Temple's bound for an excited level of He₄H₃¹⁰⁺ as a piece of the diamond lattice

Nuclei 1–7, of charges 2, 2, 1, 1, 1, 2, 2, are fixed at (0,0,0), (0,2,2), (1,1,1), (2,2,0), (3,3,1), (4,2,2) and (4,4,0), in units of 0.8/√3. An electron in ℝ³, at distances r₁, …, r₇ from them, has H = −½Δ − 2/r₁ − 2/r₂ − 1/r₃ − 1/r₄ − 1/r₅ − 2/r₆ − 2/r₇ in atomic units. We enclose the lowest level E that transforms like x under C₂, about the centroid, from a trial function's mean ⟨H⟩ and variance σ².

Bounds are rounded outwards (lower ones down, upper ones up), and gaps come from the printed numbers. Each basis's ⟨H⟩ and Eckart's numerator are rounded up, and ρ and Eckart's denominator down.

The point group C₂ makes the sites within {1,7}, {2,6} and {3,5} equivalent. The distances, which the sums use unrounded, are
site | to 1 | to 2 | to 3 | to 4 | to 5 | to 6 | to 7 | others' charge/distance, summed
1 | 0 | 1.31 | 0.8 | 1.31 | 2.01 | 2.26 | 2.61 | 5.69
2 | 1.31 | 0 | 0.8 | 1.31 | 1.53 | 1.85 | 2.26 | 6.17
3 | 0.8 | 0.8 | 0 | 0.8 | 1.31 | 1.53 | 2.01 | 9.31
4 | 1.31 | 1.31 | 0.8 | 0 | 0.8 | 1.31 | 1.31 | 8.62

All trial functions below have E's symmetry. If ρ is at most the next level of that symmetry, then ⟨(H−E)(H−ρ)⟩ ≥ 0, so E ≥ ⟨H⟩ − σ²/(ρ − ⟨H⟩) once ⟨H⟩ < ρ. Birman–Schwinger with N Sturmian shells on each of the 7 sites and a bounded tail certifies these floors under the first three such levels:
N | lowest | second | third | time
2 | −12.9 | −12.6 | −9.90 | 50 ms
4 | −9.14 | −8.01 | −6.28 | 70 ms
6 | −8.68 | −7.26 | −5.86 | 0.2 s
8 | −8.61 | −7.12 | −5.78 | 0.9 s
10 | −8.579 | −7.078 | −5.753 | 3.7 s
So take ρ = −7.08.

As a first trial function u, add up
7e^(−3rᵢ²) + 4e^(−20rᵢ²) for i = 1, and its negative for i = 7;
e^(−0.6rᵢ²) + 8e^(−3rᵢ²) + 5e^(−20rᵢ²) for i = 2, and its negative for i = 6;
3e^(−0.6rᵢ²) + 10e^(−3rᵢ²) + e^(−20rᵢ²) for i = 3, and its negative for i = 5.
With T = −½Δ and V = T − H, normalized u has ⟨T⟩ = 2.94, ⟨V⟩ = 11.38, ‖Tu‖² = 21.10, 2⟨Tu,Vu⟩ = 91.49 and ⟨V²⟩ = 146.18. So ⟨H⟩ is in [−8.45, −8.44] and σ² = ‖Hu‖² − ⟨H⟩² ≈ 21.10 − 91.49 + 146.18 − 71.24, from unrounded integrals, is at most 4.55, which gives E ≥ −8.45 − 4.55/1.36 ≥ −11.8.

Now give each site Gaussians with exponents 0.06×2.5ʲ, j = 0–32 for s, 0–16 for p, 0–7 for d and 2–5 for f, and keep their combinations of that symmetry; the interval integrals take 64 s. Temple uses the Ritz vector, and Lehmann's bound is Temple's maximized over the basis, which grows in j or in angular momentum, whichever gives the smaller σ². The split is the percentage of σ² within 0.05 of a site, from 0.05 to 0.5, and beyond 0.5 (uncertified).
basis | size | ⟨H⟩ | σ² ≤ | split | Temple | Lehmann | its gap/(−E)
s, j≤4 | 15 | −8.360 | 6.15 | 38/52/10 | −13.17 | −12.52 | 49%
s, j≤7 | 24 | −8.488 | 3.32 | 76/18/6 | −10.85 | −10.46 | 23%
s, j≤11 | 36 | −8.491 | 0.995 | 54/28/18 | −9.20 | −9.14 | 7.6%
s, j≤16 | 51 | −8.491 | 0.516 | 11/53/36 | −8.86 | −8.83 | 4.0%
sp, j≤16 | 238 | −8.5547 | 0.0671 | 83/11/6 | −8.601 | −8.599 | 0.52%
sp, j≤21 | 253 | −8.5547 | 0.0174 | 33/44/23 | −8.567 | −8.566 | 0.13%
spd, j≤21 | 389 | −8.55521 | 0.00644 | 87/7/6 | −8.5596 | −8.5595 | 0.050%
spd, j≤26 | 404 | −8.555214 | 0.00142 | 43/31/26 | −8.55618 | −8.55609 | 0.010%
spdf, j≤26 | 504 | −8.555232 | 0.000721 | 81/11/8 | −8.55573 | −8.55570 | 0.0055%
spdf, j≤32 | 522 | −8.555232 | 0.000189 | 26/42/32 | −8.55537 | −8.55534 | 0.0013%
In the last row Temple's bound is 0.000189/1.48 ≈ 0.00013 under ⟨H⟩, and beats the Sturmian floor −8.579.

Raising the top exponent from 1.4×10⁷ to 1.3×10⁹ divides σ² by 4.5 and lifts Temple's bound by 0.0034, while the unrounded ⟨H⟩ moves by less than 10⁻⁹. A missing cusp costs variance in proportion to (charge × ψ)² at the site. The best ψ has |ψ| = 0.75 at {1,7}, |ψ| = 0.87 at {2,6}, |ψ| = 0.74 at {3,5} and |ψ| < 0.0001 at {4}, which, counting every site, predicts shares of 39%, 52%, 9% and <1%; within 0.05 of the sites, the row spd, j≤21 has 38%, 52%, 10% and <1% (rounded to total 100%).

Leaving out some of the 522 functions moves the two unrounded bounds as follows:
left out | ⟨H⟩ rises by | Lehmann falls by
j>11 | 1.4×10⁻⁵ | 0.34
exponents up to 0.15 | 3.6×10⁻⁸ | 1.7×10⁻⁷
p | 0.0016 | 0.041
d | 0.00014 | 0.0031
f | 1.8×10⁻⁵ | 0.00039
those on {1,7} | 0.036 | 0.044
those on {2,6} | 0.047 | 0.051
those on {3,5} | 0.013 | 0.32
those on {4} | 5.8×10⁻⁵ | 0.0023

The second level's floor from N = 2, −12.6, is under E itself and can't serve as ρ. With ρ = −8.01 from N = 4, Temple's last gap would be 0.00035 in place of 0.00013. Lehmann's method with two levels under ρ = −5.76 gives E ≥ −8.55529. Its floor for the second level of this symmetry, with the second Ritz value, puts that level in [−7.04031, −7.04018], which is [1.51492, 1.51511] above E. By Eckart's inequality, at most (⟨H⟩ − E)/(ρ − E) ≤ 5.8×10⁻⁵/1.47 ≤ 4.0×10⁻⁵ of the last Ritz vector's squared norm lies outside the true state. Altogether −8.55529 ≤ E ≤ −8.555232.